Which orbitals give the best lower bound from a few operators: one C–H σ bond and two lone pairs of [H₃C···H···CN]⁻ with H1 2.37 Å from C2 and 1.07 Å from C6

The reacting complex [H₃C···H···CN]⁻, with H1 2.37 Å from C2 and 1.07 Å from C6, in a straight line. We keep 6 electrons in 4 localized RHF/cc-pVDZ orbitals, and freeze the other 18. Filled in the mean field: 1 = sp(N), 2 = σ(H1–C6), 3 = sp(C2). Empty: 4 = σ*(H1–C6).

Let a_p and b_p remove an up and a down electron from orbital p, and E_pq = a_p†a_q + b_p†b_q. Then H = Σ h_pq E_pq + ½ Σ (pq|rs) (E_pq E_rs − δ_qr E_ps) is defined by these rounded integrals, with h_pq = h_qp and (pq|rs) = (qp|rs) = (rs|pq). Any others are set to zero. That can drop small repulsion integrals, apart from their mean field, which we add to h. With that and the rounding, this H is only a model of the active space. Energies are in millihartree.
h11 = −1974, h22 = −2283, h33 = −1302, h44 = −1283, h12 = 22, h13 = −10, h14 = 6, h23 = −13, h24 = 33, h34 = −100
(11|11) = 759, (11|22) = 252, (11|33) = 122, (11|44) = 229, (22|22) = 716, (22|33) = 237, (22|44) = 640, (33|33) = 523, (33|44) = 294, (44|44) = 655
(14|14) = 3, (23|23) = 5, (24|24) = 142, (34|34) = 34
(11|12) = −7, (11|14) = −27, (11|23) = −10, (11|24) = −40, (11|34) = 20, (22|12) = 10, (22|13) = 2, (22|14) = 7, (22|23) = −15, (22|24) = −33, (22|34) = 71, (33|12) = 3, (33|14) = 6, (33|23) = 10, (33|24) = 40, (33|34) = −60, (44|12) = 11, (44|13) = 3, (44|14) = 10, (44|24) = 33, (44|34) = 64
(12|24) = 5, (14|24) = 8, (23|24) = 23, (24|34) = 2

E₀ is the lowest energy of this finite-basis H for 6 electrons with total spin 0. ⟨H⟩ is linear in the moments γ_pq = ⟨E_pq⟩ and Γ(pq|rs) = ⟨E_pq E_rs⟩ − δ_qr γ_ps, the spin-free one- and two-electron reduced density matrices (RDMs). As H is real, we can take the state to be real, with γ_pq = γ_qp and Γ(pq|rs) = Γ(rs|pq) = Γ(qp|sr). Minimizing ⟨H⟩ over all values of the moments that meet a chosen set of necessary conditions is a semidefinite program, and gives a lower bound (the variational 2-RDM method, or bootstrap).

Our operators are the excitations E_pq, the triplet excitations M_pq = √6 b_p†a_q, the singlet pairs S_pq = b_q a_p + b_p a_q, the triplet pairs T_pq = √6 a_q a_p, the hole pairs S† and T†, and c_p = √2 a_p and c†. The square roots only clear fractions. Averaging a state over all directions of its spin leaves γ and Γ unchanged, so we always do so, for trial states too. Then γ and Γ determine the averages of our operators' products. Normal ordering gives
⟨E_pq†E_rs⟩ = δ_pr γ_qs + Γ(qp|rs)
⟨M_pq†M_rs⟩ = 3δ_pr γ_qs − Γ(qp|rs) − 2Γ(qs|rp)
⟨S_pq†S_rs⟩ = Γ(pr|qs) + Γ(ps|qr)
⟨c_p†c_q⟩ = γ_pq
For holes, replace γ_pq by 2δ_pq − γ_pq, and add 2δ_pq w_rs + 2δ_rs w_pq − δ_ps w_rq − δ_rq w_ps to each Γ(pq|rs), where w = δ − γ.

The N-representability conditions that we impose are:
- Sum rules, two for the number of electrons and one for the total spin: Σ γ_pp = 6, Σ_r Γ(pq|rr) = 5γ_pq and Σ_r Γ(pr|rq) = −γ_pq.
- Box bounds: 0 ≤ γ_pp ≤ 2, 0 ≤ Γ(pp|qq) ≤ 4, and any other γ is within ±1 and Γ within ±2.
- ⟨A†A⟩ ≥ 0 for each single operator A above.
- The square O†O has ⟨O†O⟩ ≥ 0 for every real combination O of the operators in a chosen basis, so that their moment matrix ⟨A†B⟩ is positive semidefinite. It has a block for each type of operator, and the constant 1 counts as type E. Complete blocks give the P (S, T), Q (S†, T†) and G (E, M) conditions. With only two holes, Q alone would already be exact.

This H is small enough to diagonalize, so we do that first. To make a trial state, we take the main kets of the exact lowest state, and optimize and round their amplitudes. This trial state, which we don't normalize, gives an upper bound. In its kets, pq creates the singlet pair a_p†b_q† + a_q†b_p†, and pp creates a_p†b_p†.
ψ = 200|11 22 33⟩ − 14|11 33 44⟩ − 3|11 22 44⟩ + |12 33 44⟩
Its energy is U ≈ −6696.650, and its correlation energy, counted from its first ket, is 10.7. The orbitals hold 2.00, 1.99, 2.00 and 0.01 electrons. By the gap we mean U minus the lower bound, and by a gain or loss a rise or fall of the lower bound. We also solve with complete blocks beforehand, and use that bound and E₀ to judge our progress and decide when to stop.

We start with these operators in the basis:
Complete blocks: T†
The bound is then −9123.

A complete block is the same condition in any orbitals, but a few operators are not, and nor are the box bounds. We add up to 13 operators in these orbitals, and then start again in atom-centred orbitals that span the same space. To set that budget, we made a first run in each set of orbitals, not shown here. Each could go past 8 operators while its gap was still large, but had to stop once it had 20 or more. They added 13 and 19 respectively. We took the smallest number, but at least 8. At each step we look for single operators or small groups that would rule out the current minimizer, and shortlist them, mainly by cheap estimates that use ψ. We try each candidate by solving again, and keep the one that raises the bound most per operator. Those that we show or work through are picked afterwards: the winner, and a sample that favours large gains and violations. Choices are made before rounding, and ties or very near ties are broken arbitrarily. Gains, losses and computed bounds follow from the rounded gaps, so a very small gain or loss shows as zero. Moments, matrix entries, weights and other diagnostics are each rounded from unrounded values, so they can disagree in the last digits, or show as zero when small. Numbers are computed in floating point unless they are called proved. Proved bounds are rounded outwards, and the windows between them come from the printed numbers, as do percentages. By the minimizer we mean the optimal moments, taken near their analytic centre if they aren't unique.

The dual solution is a certificate: it writes ⟨H⟩ as the bound plus nonnegative terms, such as weighted squares. A term's slack is its value in ψ, so the slacks add up to the gap and show where the bound, or ψ, falls short. In a tight certificate, an operator's square can therefore have a large weight only if the operator nearly annihilates ψ. A certificate's split into squares isn't unique, so squares that we quote in different places can come from different splits.

Step 1. The gap is 2426. We try 22 candidates, and show 9.
Terms with most slack, taking at most one from each block: 188(2 − Γ(33|34)) has 377; 142(2 + Γ(24|24)) has 264.
(a) The minimizer has Γ(33|34) = 2 (0.00 in ψ; coefficient −120 in ⟨H⟩, counting every term with this moment), γ33 = 2, γ34 = 0, γ44 = 0, Γ(33|33) = 2 and Γ(34|43) = 0. For O = E34 − 0.4 E33,
⟨O†O⟩ = [γ44 + Γ(34|43)] + 0.16[γ33 + Γ(33|33)] − 0.8[γ34 + Γ(33|34)] = 0.00 + 0.64 − 1.60 = −0.96, against 0.64 in ψ.
Adding E33 and E34 would constrain Γ(33|34), whose box-bound term has slack 377. They gain 233.
(b) The minimizer has Γ(23|42) = −2 (0.00 in ψ; coefficient 46 in ⟨H⟩), Γ(23|24) = −2 (0.00 in ψ; coefficient 46 in ⟨H⟩), Γ(24|24) = −2 (−0.14 in ψ; coefficient 142 in ⟨H⟩), γ22 = 2, Γ(23|32) = −2 and Γ(24|42) = 0. For O = E23 + E24 + 0.7 E42,
⟨O†O⟩ = [γ33 + Γ(23|32)] + [γ44 + Γ(24|42)] + 0.49[γ22 + Γ(24|42)] + 2[γ34 + Γ(23|42)] + 1.4Γ(23|24) + 1.4Γ(24|24) = 0.00 + 0.00 + 0.98 − 4.00 − 2.80 − 2.80 = −8.62, against 0.80 in ψ.
Adding E23, E24 and E42 would constrain Γ(24|24), Γ(23|24) and Γ(23|42), whose box-bound terms have slack 264 + 92 + 34 = 390. They gain 545.
(c) The minimizer has Γ(23|33) = −2 (0.00 in ψ; coefficient 20 in ⟨H⟩) and Γ(33|34) = 2 (0.00 in ψ; coefficient −120 in ⟨H⟩). For A = M32, B = M33 and C = M34,
⟨A†A⟩ = 3γ22 − 2Γ(22|33) − Γ(23|32) = 0
⟨A†B⟩ = 3γ23 − 3Γ(23|33) = 8.40, ⟨B†B⟩ = 3γ33 − 3Γ(33|33) = 0
⟨A†C⟩ = 3γ24 − Γ(23|34) − 2Γ(24|33) = 6, ⟨B†C⟩ = 3γ34 − 3Γ(33|34) = −6, ⟨C†C⟩ = 3γ44 − 2Γ(33|44) − Γ(34|43) = 0
So O = A − B − 0.9C has ⟨O†O⟩ = −38, against less than 0.1 in ψ.
Adding M32, M33 and M34 would constrain Γ(33|34), Γ(24|33), Γ(23|34) and Γ(23|33), whose box-bound terms have slack 377 + 107 + 67 + 25 = 576. They gain 856.
Gains from other candidates: M11, M12 and M14 → 473; M11, M13 and M14 → 281; M33 and M34 → 496; S33 and S34 → 422; S22† and S44† → 274; S33† and S34† → 496.
We keep M32, M33 and M34. Since M32 puts an electron into the nearly full sp(C2), it nearly annihilates ψ, and its square averages to only 0.0013 there. The new certificate has M32 in the square of M34 − 0.89 M32 + 0.3 M33, with weight 27.

Step 2. The gap is 1570. We try 22 candidates, and show 8.
Slack in each block or other part of the certificate, leaving out any that rounds to zero: box bounds 1562, single operators 8.
Terms with most slack: 142(2 + Γ(24|24)) has 264; 132(2 + Γ(24|44)) has 264.
(a) The minimizer has Γ(34|34) = −2 (−0.03 in ψ; coefficient 34 in ⟨H⟩), γ33 = 2, γ44 = 0, Γ(33|44) = 0 and Γ(34|43) = 0. For O = M34 − 0.6 M43,
⟨O†O⟩ = [3γ44 − 2Γ(33|44) − Γ(34|43)] + 0.36[3γ33 − 2Γ(33|44) − Γ(34|43)] + 3.6Γ(34|34) = 0.00 + 2.16 − 7.20 = −5.04, against 2.0 in ψ.
Adding M43 would constrain Γ(34|34), whose box-bound term has slack 67. It gains 68.
(b) The minimizer has Γ(22|23) = 2 (0.00 in ψ; coefficient −30 in ⟨H⟩), γ22 = 2, Γ(22|22) = 2, Γ(22|33) = 4 and Γ(23|32) = −2. For O = M22 + M32,
⟨O†O⟩ = [3γ22 − 3Γ(22|22)] + [3γ22 − 2Γ(22|33) − Γ(23|32)] − 6Γ(22|23) = 0.00 + 0.00 − 12.00 = −12.00, against less than 0.1 in ψ.
Adding M22 would constrain Γ(22|34), Γ(23|42) and Γ(22|23), whose box-bound terms have slack 63 + 57 + 12 = 132. It gains 164.
Gains from other candidates: M11 → 186; M11, M12 and M14 → 505; M23 → 36; M24 → 92; S24 and S44 → 264; S22† and S44† → 274.
We keep M11, which flips the spin in sp(N).

Step 3. The gap is 1384. We try 22 candidates, and show 10.
(a) The minimizer has Γ(23|42) = −2 (0.00 in ψ; coefficient 46 in ⟨H⟩), Γ(22|34) = −2 (0.00 in ψ; coefficient 142 in ⟨H⟩), γ22 = 2, γ44 = 0, Γ(22|22) = 2, Γ(33|44) = 0 and Γ(34|43) = 0. For O = M22 − M34,
⟨O†O⟩ = [3γ22 − 3Γ(22|22)] + [3γ44 − 2Γ(33|44) − Γ(34|43)] + 2[Γ(22|34) + 2Γ(23|42)] = 0.00 + 0.00 − 12.00 = −12.00, against less than 0.1 in ψ.
Adding M22 would constrain Γ(23|42) and Γ(22|34), whose box-bound terms have slack 62 + 29 = 91. It gains 152.
(b) The minimizer has Γ(11|14) = 2 (0.00 in ψ; coefficient −54 in ⟨H⟩), γ14 = −0.80 (0.00 in ψ; coefficient 12 in ⟨H⟩), γ11 = 2, Γ(11|11) = 2, Γ(11|44) = 0 and Γ(14|41) = 0. For O = M11 + M14,
⟨O†O⟩ = [3γ11 − 3Γ(11|11)] + [3γ44 − 2Γ(11|44) − Γ(14|41)] + 2[3γ14 − 3Γ(11|14)] = 0.00 + 0.00 − 16.80 = −16.80, against less than 0.1 in ψ.
Adding M14 would constrain Γ(11|14), Γ(14|33), Γ(14|43) and Γ(13|44), whose box-bound terms have slack 115 + 17 + 5 + 3 = 140. It gains 208.
Gains from other candidates: E24 and E44 → 264; M12 → 91; M12 and M14 → 319; M23 → 26; M31 → 25; M42 → 93; S24 and S44 → 264; S22† and S44† → 274.
We keep M14, which moves an electron from σ*(H1–C6) to sp(N) and flips its spin. Since M14 puts an electron into the nearly full sp(N), it nearly annihilates ψ, and its square averages to only 0.0001 there. The new certificate has M14 in the square of M14 + 0.32 M11 + 0.04 M33 − 0.023 M34, with weight 39, and its cross terms with M14 supply 3.7 of the coefficient 6 of Γ(13|44) in ⟨H⟩.

In tables, O combines the new operators, and perhaps some already in the basis, so that its square has a negative average at the minimizer.

Steps 4 to 10, showing only what we keep:
step | gap | add | O | ⟨O†O⟩ | in ψ | gain
4 | 1176 | M42, M44 | M14 + M44 − 0.7 M42 | −26 | 2.9 | 352
5 | 824 | M24 | M24 − M32 | −12 | <0.1 | 613
6 | 210.5 | M12 | M11 + M12 | −15 | <0.1 | 116.9
7 | 93.6 | M43 | M34 − 0.6 M43 | −5.1 | 2.0 | 66.9
8 | 26.71 | M23 | M23 − M32 | −12 | <0.1 | 10.07
9 | 16.64 | M13 | M13 + M33 | −9.0 | <0.01 | 10.01
10 | 6.63 | M41 | M14 − 0.6 M41 | −5.1 | 2.1 | 6.08

With 13 operators added, the bound is −6697.199 and the gap is 0.549.

The sum-of-squares certificate for the conditions that we chose, rounded to rational numbers and verified in exact arithmetic, proves E₀ ≥ −6697.199. These are some of its main squares:
weight | operator | slack
343 | M14 + 0.04 M11 − 0.03 M24 + … | 0.01
336 | M24 − 0.07 M42 − 0.07 M44 − 0.05 M23 + … | 0.02
229 | M44 − 0.08 M32 + 0.05 M33 + 0.03 M12 + … | 0.08
To see why M24 and M42 go together, note that M24|11 33 44⟩ = −M42|11 22 33⟩. These kets have amplitudes −14 and 200 in ψ, so they cancel in M24 − 0.07 M42. Its square averages to 0.00015 in ψ, against 0.029 for M24 alone.

With the trial state, we have proved −6697.199 ≤ E₀ ≤ −6696.650, a window of 0.549, or 5.1% of ψ's correlation energy. Our earlier diagonalization gave E₀ ≈ −6696.709, so the lower bound is off by 0.490 and the upper by 0.059.

Now take atom-centred orbitals. In terms of the first set of orbitals χ, they are:
1 = sp(N) ≈ χ1 − 0.06χ4
2 = s(H1) ≈ 0.59χ2 + 0.20χ3 + 0.78χ4
3 = sp(C6→H1) ≈ 0.81χ2 − 0.11χ3 − 0.58χ4
4 = sp(C2) ≈ 0.97χ3 − 0.22χ4
The integrals are rounded afresh, so E₀ may change a little:
h11 = −1970, h22 = −1631, h33 = −1981, h44 = −1257, h12 = −10, h13 = 35, h14 = 3, h23 = −442, h24 = −74, h34 = 57
(11|11) = 761, (11|22) = 198, (11|33) = 285, (11|44) = 118, (22|22) = 820, (22|33) = 519, (22|44) = 292, (33|33) = 834, (33|44) = 203, (44|44) = 554
(13|13) = 2, (23|23) = 14, (24|24) = 8
(11|13) = −4, (11|23) = −3, (11|24) = −5, (22|12) = −8, (22|13) = 11, (22|23) = 16, (22|24) = −31, (22|34) = −8, (33|12) = −7, (33|13) = 20, (33|14) = 2, (33|24) = −24, (33|34) = 3, (44|12) = −3, (44|13) = 2, (44|23) = −7, (44|34) = 11
(23|24) = −4, (23|34) = −2

As before, we first diagonalize H, solve with complete blocks, and make a trial state:
ψ = 500|11 33 44⟩ + 416|11 23 44⟩ + 248|11 22 44⟩ + 150|11 24 33⟩ − 114|11 22 34⟩ + 40|12 33 44⟩ + 29|11 22 33⟩ − 25|13 22 44⟩ − 11|14 22 33⟩ + 2|22 33 44⟩
Its energy is U ≈ −6692.418, and its correlation energy, counted from the determinant of its most occupied natural orbitals, is 10.7. The orbitals hold 1.99, 0.78, 1.32 and 1.90 electrons, each rounded separately.

With the same starting basis, the bound is −7739.

Steps 1 to 8, showing only what we keep:
step | gap | add | O | ⟨O†O⟩ | in ψ | gain
1 | 1047 | E22, E24 | E22 − 0.7 E24 | −3.2 | 1.0 | 156
2 | 891 | E13 | E13 + 0.9 E22 | −3.3 | 0.68 | 69
3 | 822 | E33 | E13 + 0.5 E33 | −1.3 | 0.49 | 102
4 | 720 | E23, E32 | E32 + 0.7 E23 − 0.7 E33 | −5.9 | 0.77 | 156
5 | 564 | E42 | E42 − 0.7 E32 + 0.6 E24 | −4.9 | 0.50 | 243
6 | 321 | E12 | E12 − 0.8 E32 | −2.6 | 0.57 | 117
7 | 203.7 | E44 | E12 − E13 − 0.8 E44 | −4.2 | 1.9 | 113.5
8 | 90.2 | E43 | E43 − 0.8 E32 + 0.6 E44 | −5.5 | 0.08 | 51.1

Step 9. The gap is 39.1. We try 22 candidates, and show 11.
(a) The minimizer has Γ(14|22) = −2.00 (−0.03 in ψ; coefficient 0 in ⟨H⟩), γ22 = 0.79, γ44 = 1.90, Γ(14|41) = −1.88 and Γ(22|22) = 0.18. For O = E14 + 0.8 E22,
⟨O†O⟩ = [γ44 + Γ(14|41)] + 0.64[γ22 + Γ(22|22)] + 1.6Γ(14|22) = 0.02 + 0.62 − 3.20 = −2.56, against 0.61 in ψ.
Adding E14 would constrain Γ(14|33), whose box-bound term has slack 11.7. It gains 13.8.
(b) The minimizer has γ11 = 1.99. For O = E41 + 0.8 E22,
⟨O†O⟩ = [γ11 + Γ(14|41)] + 0.64[γ22 + Γ(22|22)] + 1.6Γ(14|22) = 0.11 + 0.62 − 3.20 = −2.47, against 0.70 in ψ.
Adding E41 would constrain Γ(14|33), whose box-bound term has slack 11.7. It gains 14.4.
(c) The minimizer has γ14 = −0.68 (−0.03 in ψ; coefficient 6 in ⟨H⟩). For O = c1† − 0.9 c4†,
⟨O†O⟩ = [2 − γ11] + 0.81[2 − γ44] + 1.8γ14 = 0.01 + 0.08 − 1.22 = −1.13, against 0.04 in ψ.
Adding c1† and c4† gains 11.7.
Gains from other candidates: E31 → 7.2; M11 and M14 → 0.0; M12 and M42 → 11.7; M13 and M31 → 4.0; M13 and M43 → 11.9; M14 and M33 → 9.9; S13 and S34 → 3.9; S11† and S33† → 4.0.
We keep E41, which moves an electron from sp(N) to sp(C2). The new certificate has E41 in the square of E43 + 0.83 E33 − 0.79 E32 + 0.3 E41 + …, with weight 60, and its cross terms with E41 supply 36 of the coefficient 70 of γ13 in ⟨H⟩.

Step 10. The gap is 24.65. We try 23 candidates, and show 9.
Terms with most slack: the square of E22 − 0.69 E33 − 0.64 E23 + 0.44 E32 + … with weight 198 has 11; 2.0(2 + Γ(13|13)) has 4.0.
(a) The minimizer has Γ(14|24) = −0.37 (0.00 in ψ; coefficient 0 in ⟨H⟩), γ22 = 0.80, γ44 = 1.89, Γ(11|44) = 3.76, Γ(14|41) = −1.88, Γ(22|44) = 1.45 and Γ(24|42) = −0.62. For O = M14 − M42,
⟨O†O⟩ = [3γ44 − 2Γ(11|44) − Γ(14|41)] + [3γ22 − 2Γ(22|44) − Γ(24|42)] + 6Γ(14|24) = 0.03 + 0.12 − 2.22 = −2.07, against 0.11 in ψ.
Adding M14 and M42 gains 0.25. The new minimizer satisfies this square mainly by moving Γ(14|24) from −0.37 to −0.02.
(b) The minimizer has Γ(13|13) = −2 (0.00 in ψ; coefficient 2 in ⟨H⟩), γ11 = 1.99, γ33 = 1.32 and Γ(13|31) = −1.31. For O = E13 + 0.8 E31,
⟨O†O⟩ = [γ33 + Γ(13|31)] + 0.64[γ11 + Γ(13|31)] + 1.6Γ(13|13) = 0.01 + 0.44 − 3.20 = −2.75, against 0.44 in ψ.
Adding E31 gains 6.69.
(c) The minimizer has Γ(11|11) = 1.98 and Γ(33|33) = 0.73. For O = S11† + S33†,
⟨O†O⟩ = [4 − 4γ11 + 2Γ(11|11)] + [4 − 4γ33 + 2Γ(33|33)] + 4Γ(13|13) = 0.00 + 0.18 − 8.00 = −7.82, against 0.34 in ψ.
Adding S11† and S33† gains 4.00.
Gains from other candidates: E14 → 1.46; E34 → 0.94; M13 and M31 → 3.90; S11 and S33 → 1.59; S11† and S13† → 0.78; S12† and S44† → 0.27.
We keep E31, which moves an electron from sp(N) to sp(C6→H1). The operator E31 − 2.6 E41 puts an electron into the combination of orbitals φ3 − 2.6φ4 (where φ_p is orbital p), which already holds 2.00 electrons. So its square averages to only 0.012 in ψ, against 0.68 for E31 alone. The new certificate has E31 in the square of E32 − 0.77 E33 + 0.25 E23 − 0.18 E31 + 0.17 E41 − 0.05 E13 + …, with weight 121, and its cross terms with E31 supply all of the coefficient 2 of Γ(13|13) in ⟨H⟩.

Step 11. The gap is 17.96. We try 5 candidates.
Slack by part: single operators 0.7, E 17.3.
(a) The minimizer has Γ(13|44) = −0.153 (−0.128 in ψ; coefficient 4 in ⟨H⟩). For A = E13, B = E44, C = E24 and D = 1,
⟨A†A⟩ = γ33 + Γ(13|31) = 0.009
⟨A†B⟩ = Γ(13|44) = −0.153, ⟨B†B⟩ = γ44 + Γ(44|44) = 3.684
⟨A†C⟩ = Γ(13|42) = −0.039, ⟨B†C⟩ = Γ(24|44) = 0.35, ⟨C†C⟩ = γ44 + Γ(24|42) = 1.27
⟨A†D⟩ = γ13 = −0.0671, ⟨B†D⟩ = γ44 = 1.895, ⟨C†D⟩ = γ24 = 0.353, ⟨D†D⟩ = 1
So O = A + 0.5B + 0.1C − 0.9D has ⟨O†O⟩ = −0.021, against 0.0052 in ψ.
Adding the constant gains 1.01.
(b) The minimizer has Γ(14|24) = −0.20 (0.00 in ψ; coefficient 0 in ⟨H⟩), γ22 = 0.79, γ44 = 1.89, Γ(14|41) = −1.89 and Γ(24|42) = −0.63. For O = E14 + 0.7 E42,
⟨O†O⟩ = [γ44 + Γ(14|41)] + 0.49[γ22 + Γ(24|42)] + 1.4Γ(14|24) = 0.000 + 0.078 − 0.280 = −0.202, against 0.081 in ψ.
Adding E14 gains 0.88.
(c) The minimizer has Γ(12|41) = −0.376 (−0.348 in ψ; coefficient 0 in ⟨H⟩), γ11 = 1.994, Γ(12|21) = −0.78 and Γ(14|41) = −1.888. For O = E41 + 0.3 E21,
⟨O†O⟩ = [γ11 + Γ(14|41)] + 0.09[γ11 + Γ(12|21)] + 0.6Γ(12|41) = 0.1060 + 0.1093 − 0.2256 = −0.0103, against 0.0010 in ψ.
Adding E21 gains 0.75.
Gains from other candidates: E11 → 1.01; E34 → 0.72.
We keep the constant.

With 13 operators added, the bound is −6709.37 and the gap is 16.95.

The sum-of-squares certificate for the conditions that we chose, rounded to rational numbers and verified in exact arithmetic, proves E₀ ≥ −6709.38. These are some of its main squares:
weight | operator | slack
833 | E33 + 0.5 E22 + 0.46 E44 − 2.67 + … | 3.8
413 | E13 + 0.22 E12 + 0.07 E23 + 0.03 E43 + … | 0.1
381 | E22 + 0.42 E32 − 0.25 E23 − 0.99 + … | 6.6
The sum E22 + E33 counts the electrons in s(H1) and sp(C6→H1) together, and that number fluctuates much less than its parts: its variance is 0.10 in ψ, against 0.39 for E33 alone.

With the trial state, we have proved −6709.38 ≤ E₀ ≤ −6692.41, a window of 16.97, or 1.6 times ψ's correlation energy. Our earlier diagonalization gave E₀ ≈ −6692.42, so the lower bound is off by 16.96 and the upper by 0.01.

Each set of orbitals has its own trial state, and complete blocks would leave them gaps of 0.059 and 0.001. So to compare them, we give how far each gap is above that:
operators added, at most | localized orbitals | atom-centred orbitals
0 | 2426 | 1047
3 | 1570 | 822
5 | 1176 | 720
8 | 210.4 | 203.7
10 | 26.65 | 39.1
13 | 0.490 | 16.95